A lower bound from overlapping impurity models for a 12-site piece of the triangular lattice in the Hubbard model

The sites, with one orbital each, lie on a triangular grid:

   1   2   3       4
 5       6   7   8   9
  10  11  12

The 17 nearest-neighbour bonds are 1–2–3, 6–7–8–9, 10–11–12, 1–5, 2–6, 3–6, 3–7, 4–8, 4–9, 5–10, 6–11, 6–12 and 7–12. The Hamiltonian is H = −t Σ hᵢⱼ + U Σ nᵢ↑nᵢ↓, where hᵢⱼ = Σσ (c†ᵢσ cⱼσ + h.c.) hops along a bond. Here t = 1 and U = 2, so energies are in units of t.

We bound E₀, the lowest energy of this finite lattice model with 13 electrons, by writing H as small impurity models plus free electrons.

Bounds are rounded outwards (lower ones down, upper ones up). Gaps and their percentages come from the printed numbers.

The one-electron levels are −3.366, −2.097, −1.556, −1.414, −0.232, 0, 0.867, 1, 1.376, 1.414, 1.749 and 2.258, so 13 free electrons leave an open shell, with one in the orbital at 0.867. The best determinant found gives −9.467 and a Lanczos vector of spin 1/2 over 731,808 determinants gives E₀ ≤ −10.064. The difference, 0.597, serves as the correlation energy.

Let P be the spin-summed density matrix of free electrons at a temperature τ. For τ = 0.7, the best of seven tried for single sites, the chemical potential is 0.44 and the occupations, each rounded from its full value, are 1.99, 1.95, 1.89, 1.87, 1.45, 1.31, 0.71, 0.62, 0.42, 0.40, 0.27 and 0.14. In P, site i is tied to just one other orbital, its bath fᵢ ∝ Σ Pᵢⱼcⱼ over j ≠ i. Since 2n↑n↓ = (n − 1)² + (n − 1), we take from H, for each site, the two-orbital piece (nᵢ − 1)² − vΣσ(c†ᵢσfᵢσ + h.c.) + a(nᵢ − 1) + b(Σσ f†ᵢσfᵢσ − 1), with fᵢ normalized. What remains has no interaction, and the lowest energies of all the parts add up to a lower bound, although the fᵢ overlap. A piece's lowest energy is taken over all electron numbers. Below, fᵢ is row i of 100P, rounded and without its smallest entries, for the first of the equivalent sites; v, a and b are tuned; and the slack is the piece's mean in the symmetry-averaged trial state less its bound.

sites | fᵢ ∝ | v | a | b | energy ≥ | slack
1, 10 | 48c₅ + 46c₂ − 7c₃ − 6c₁₁ − 5c₁₀ − 4c₇ − 3c₆ | 0.58 | −0.83 | −0.44 | −0.7904 | 0.051
2, 11 | 46c₁ + 40c₃ + 36c₆ − 12c₇ − 12c₁₂ − 6c₁₀ − 5c₈ − 4c₅ − 3c₁₁ + 2c₄ + 2c₉ | 0.56 | −0.62 | −0.45 | −0.7321 | 0.069
3, 12 | 40c₂ + 36c₇ + 35c₆ − 16c₁₂ − 12c₁₁ − 7c₁ − 3c₈ − 2c₄ − 2c₅ − 2c₉ | 0.54 | −0.61 | −0.43 | −0.6981 | 0.067
4, 9 | 45c₉ + 41c₈ − 7c₇ + 2c₂ − 2c₃ + 2c₁₁ − 2c₁₂ | 0.51 | −0.57 | −0.4 | −0.6426 | 0.101
5 | 48c₁ + 48c₁₀ − 6c₆ − 4c₂ + 4c₇ − 4c₁₁ − 2c₃ − 2c₁₂ | 0.5 | −0.71 | −0.37 | −0.6391 | 0.077
6 | 36c₂ + 36c₁₁ + 35c₃ + 35c₁₂ + 27c₇ − 6c₅ − 6c₈ − 3c₁ − 3c₁₀ | 0.76 | −0.4 | −0.79 | −1.1251 | 0.065
7 | 42c₈ + 36c₃ + 36c₁₂ + 27c₆ − 12c₂ − 12c₁₁ − 7c₄ − 7c₉ − 4c₁ + 4c₅ − 4c₁₀ | 0.54 | −0.57 | −0.38 | −0.6964 | 0.071
8 | 42c₇ + 41c₄ + 41c₉ − 6c₆ − 5c₂ − 5c₁₁ − 3c₃ − 3c₁₂ | 0.6 | −0.63 | −0.49 | −0.8034 | 0.092

The 12 pieces add up to at least −8.9904. H's one-body matrix less theirs has eigenvalues e = −0.2634, 0.7172, 0.9027, 1.0017, 1.0360, 1.0371, 1.0373, 1.0402, 1.2630, 1.4100, 1.6849 and 2.1732, and the remainder is Σ e(n − 1) over those orbitals, plus (U/2)(13 − 12) = 1. With 13 electrons Σ e(n − 1) is at least −3.141, so E₀ ≥ 1 − 3.141 − 8.9904 = −11.1314. The 12 pieces' slacks add up to 0.881, which is 83% of the 1.0674 between this and the upper bound.

With P unrounded, τ sets how far the baths reach. A piece can also be a bond with its baths (orthogonalized to it and each other), any one-body terms and tuned shares of U. Each bound is found and verified in about 0.1 s for sites and 0.7 s for bonds, and gaps are shares of the correlation energy.

τ | neighbours' share of Σ Pᵢⱼ², i ≠ j | E₀ ≥ from 12 sites | gap | E₀ ≥ from 17 bonds | gap
0.1 | 81% | −11.363 | 218% | −10.667 | 101%
0.2 | 82% | −11.308 | 208% | −10.624 | 94%
0.3 | 85% | −11.268 | 202% | −10.583 | 87%
0.5 | 92% | −11.181 | 187% | −10.575 | 86%
0.7 | 95% | −11.110 | 175% | −10.622 | 93%
1 | 97% | −11.125 | 178% | −10.693 | 105%
2 | 99.6% | −11.203 | 191% | −10.813 | 125%

Without baths, the bounds and gaps are −14.279 (706%) for sites, −13.453 (568%) for bonds, −11.715 (277%) for triples and −10.982 (154%) for connected sets of four. At best, −10.575 ≤ E₀ ≤ −10.064. At other U, the best of those temperatures give:

U | best determinant | E₀ ≤ | τ | E₀ ≥ from sites | gap | τ | E₀ ≥ from bonds | gap
0.5 | −14.6782 | −14.7201 | 0.2 | −14.9161 | 468% | 0.2 | −14.8022 | 196%
1 | −12.904 | −13.072 | 0.3 | −13.549 | 284% | 0.3 | −13.283 | 126%
4 | −3.597 | −5.169 | 1 | −7.229 | 131% | 0.7 | −6.267 | 70%
8 | 2.964 | 1.529 | 2 | −1.567 | 216% | 2 | −0.125 | 115%